Certified correlations of a spin-½ Heisenberg strip with four sites and one hexagon per cell

Each cell n ∈ ℤ has spins aₙ, bₙ, cₙ and dₙ of length ½ (ħ = 1), and

H = Σₙ [aₙ·bₙ + cₙ·aₙ₊₁ + aₙ·aₙ₊₁ + bₙ·dₙ + dₙ·cₙ₊₁].

Bound the mean of O = cₙ·dₙ, averaged over n, in every ground state, and then other correlations.

Bounds are rounded outwards (lower ones down, upper ones up). Widths come from the printed bounds.

The spectrum of O runs from −0.75 to 0.25. A matrix-product state of bond dimension χ = 48 has energy at most U = −1.9488 per cell. A ground state of H is a trial state for H + tΣₙO, so if that operator's energy is at least L(t), then t⟨O⟩ ≥ L(t) − U.

For t = 1, that operator is the sum of the translates of

K = 0.36 a₁·b₁ + 0.64 a₂·b₂ + c₁·a₂ + a₁·a₂ + b₁·d₁ + d₁·c₂ + c₁·d₁.

The sectors of K begin at −2.261 for total spin ½, −2.260 for 3/2, −0.646 for 5/2 and 1.5 for 7/2. So ⟨O⟩ ≥ (−2.261 + 1.9488)/1 ≥ −0.313.

Averaged over translations, any state's density matrix on the consecutive sites a₁, b₁, c₁, d₁, a₂, b₂, c₂, d₂, a₃, b₃, c₃ (written a₁…c₃) has equal marginals on its first and last seven spins. Minimizing the energy over all such matrices, at round values of t picked with hindsight from the optimization below, gives:

t | L(t) | ⟨O⟩
−5 | −3.080 | ≤ 0.227
−2 | −2.388 | ≤ 0.220
−1 | −2.183 | ≤ 0.235
0.2 | −1.9984 | ≥ −0.248
0.5 | −1.982 | ≥ −0.067
1 | −2.038 | ≥ −0.090

With t optimized for each side, and shown rounded, the interval closes as follows. Each row rests on separate certificates, which are not printed. At infinite t, H drops out, which leaves a bound on O alone, such as an end of its spectrum. Widths are fractions of the operator's spectral range.

best cluster tried of each length, by L(0) | L(0) | best t (lower, upper) | ⟨O⟩ | width | time
d₁…a₃ | −2.494 | 1.813, −∞ | −0.439 to 0.25 | 69% | 0.05 s
a₁…c₂ | −2.195 | 1.02, −∞ | −0.268 to 0.25 | 52% | 0.06 s
a₁…d₂ | −2.194 | 1.029, −∞ | −0.262 to 0.25 | 51% | 0.1 s
a₁…a₃ | −2.066 | 0.78, −3.5 | −0.160 to 0.235 | 40% | 0.2 s
a₁…b₃ | −2.049 | 0.68, −3.35 | −0.102 to 0.233 | 34% | 0.4 s
a₁…c₃ | −2.020 | 0.663, −2.2 | −0.054 to 0.220 | 27% | 2 s

Without any U, a₁…c₃ allows −0.75 to 0.25; with U = −1.24999 (χ = 1), −0.653 to 0.25; with U = −1.561 (χ = 2), −0.453 to 0.25; with U = −1.855 (χ = 4), −0.176 to 0.244; with U = −1.932 (χ = 8), −0.079 to 0.226.

The same method bounds other means. The last two columns, from the density matrix that gives L(0) and from the trial state, are uncertified.

operator | spectral range | proved on a₁…c₃ | width | at L(0) | trial state
aₙ·bₙ | 1 | −0.577 to −0.190 | 39% | −0.387 | −0.366
aₙ·aₙ₊₁ | 1 | −0.417 to −0.096 | 32% | −0.294 | −0.280
bₙ·dₙ | 1 | −0.641 to −0.241 | 40% | −0.460 | −0.468
bₙ·cₙ | 1 | −0.344 to 0.012 | 36% | −0.177 | −0.161
cₙ·dₙ | 1 | −0.054 to 0.220 | 27% | 0.120 | 0.117
dₙ·aₙ₊₁ | 1 | −0.285 to 0.008 | 29% | −0.139 | −0.142
aₙ·cₙ | 1 | 0.033 to 0.237 | 20% | 0.169 | 0.171
aₙ·dₙ | 1 | 0.072 to 0.241 | 17% | 0.186 | 0.173
cₙ·bₙ₊₁ | 1 | 0.043 to 0.246 | 20% | 0.187 | 0.166

The signs of ⟨bₙ·cₙ⟩, ⟨cₙ·dₙ⟩ and ⟨dₙ·aₙ₊₁⟩ stay open.